Contact wells on a network of wires

(a) A network has the vertices A, B, C, wires of lengths AB = 2 and BC = 1, and one infinite lead at C. A continuous ψ on it has the energy ∫ψ′² − Σgᵢψ(i)², with g = (1/2, 3, −3) at the vertices. Enclose the lowest energy E₀.
(b) As in (a), with g = (2, 3, −3).

Bounds are rounded outwards (lower ones down, upper ones up). Gaps and percentages come from the rounded numbers as printed.

(a) At fixed values v on the wells, the least ∫(ψ′² + κ²ψ²) is κv·Mv. A stretch of length L adds coth κL to M's diagonal at both ends and −1/sinh κL between them, and a half-line adds 1. So E₀ ≥ −κ² exactly when κM − diag g ≥ 0, and as no off-diagonal entry is positive it is enough that κ(Mv)ᵢ ≥ gᵢvᵢ for one positive v. Rational e^κ makes M rational.

κ = ln 7 gives (coth, 1/sinh) = (25/24, 7/24) for L = 1 and (1201/1200, 49/1200) for L = 2. With v = (1, 1, 1),
  (24/25) ln 7 ≥ 1/2, as (Mv)₁ = 1201/1200 − 49/1200 = 24/25
  (171/100) ln 7 ≥ 3, as (Mv)₂ = −49/1200 + 817/400 − 7/24 = 171/100
  (7/4) ln 7 ≥ −3, as (Mv)₃ = −7/24 + 49/24 = 7/4
so E₀ ≥ −ln²7 > −3.79.

κ = ln(9/2) gives (coth, 1/sinh) = (85/77, 36/77) for L = 1 and (6577/6545, 648/6545) for L = 2. With v = (1, 5, 1),
  (3337/6545) ln(9/2) ≥ 1/2, as (Mv)₁ = 6577/6545 − 648/1309 = 3337/6545
  (65302/6545) ln(9/2) ≥ 15, as (Mv)₂ = −648/6545 + 13802/1309 − 36/77 = 65302/6545
  −(18/77) ln(9/2) ≥ −3, as (Mv)₃ = −180/77 + 162/77 = −18/77
so E₀ ≥ −ln²(9/2) > −2.27.

κ = ln 4 gives (coth, 1/sinh) = (17/15, 8/15) for L = 1 and (257/255, 32/255) for L = 2. Then v = (0, 1, 0) has Mv = (−32/255, 182/85, −8/15), and κv·Mv = (182/85) ln 4 < 3 = Σgv². So E₀ ≤ −ln²4 < −1.92.

So −2.27 ≤ E₀ ≤ −1.92, a gap of 16% of |E₀|. Numerically (uncertified) E₀ ≈ −2.155. On the same scale the lower bounds −3.79 and −2.27 miss it by 76% and 5.3%, and the upper by 11%.

(b) κ = ln 8 gives (coth, 1/sinh) = (65/63, 16/63) for L = 1 and (4097/4095, 128/4095) for L = 2. With v = (1, 1, 1),
  (63/65) ln 8 ≥ 2, as (Mv)₁ = 4097/4095 − 128/4095 = 63/65
  (1022/585) ln 8 ≥ 3, as (Mv)₂ = −128/4095 + 2774/1365 − 16/63 = 1022/585
  (16/9) ln 8 ≥ −3, as (Mv)₃ = −16/63 + 128/63 = 16/9
so E₀ ≥ −ln²8 > −4.33.

κ = ln 7 gives (coth, 1/sinh) = (25/24, 7/24) for L = 1 and (1201/1200, 49/1200) for L = 2. Then v = (1, 0, 0) has Mv = (1201/1200, −49/1200, 0), and κv·Mv = (1201/1200) ln 7 < 2 = Σgv². So E₀ ≤ −ln²7 < −3.78.

So −4.33 ≤ E₀ ≤ −3.78, a gap of 14% of |E₀|. Numerically (uncertified) E₀ ≈ −4.015. On the same scale the lower bound misses it by 7.8%, and the upper by 5.9%.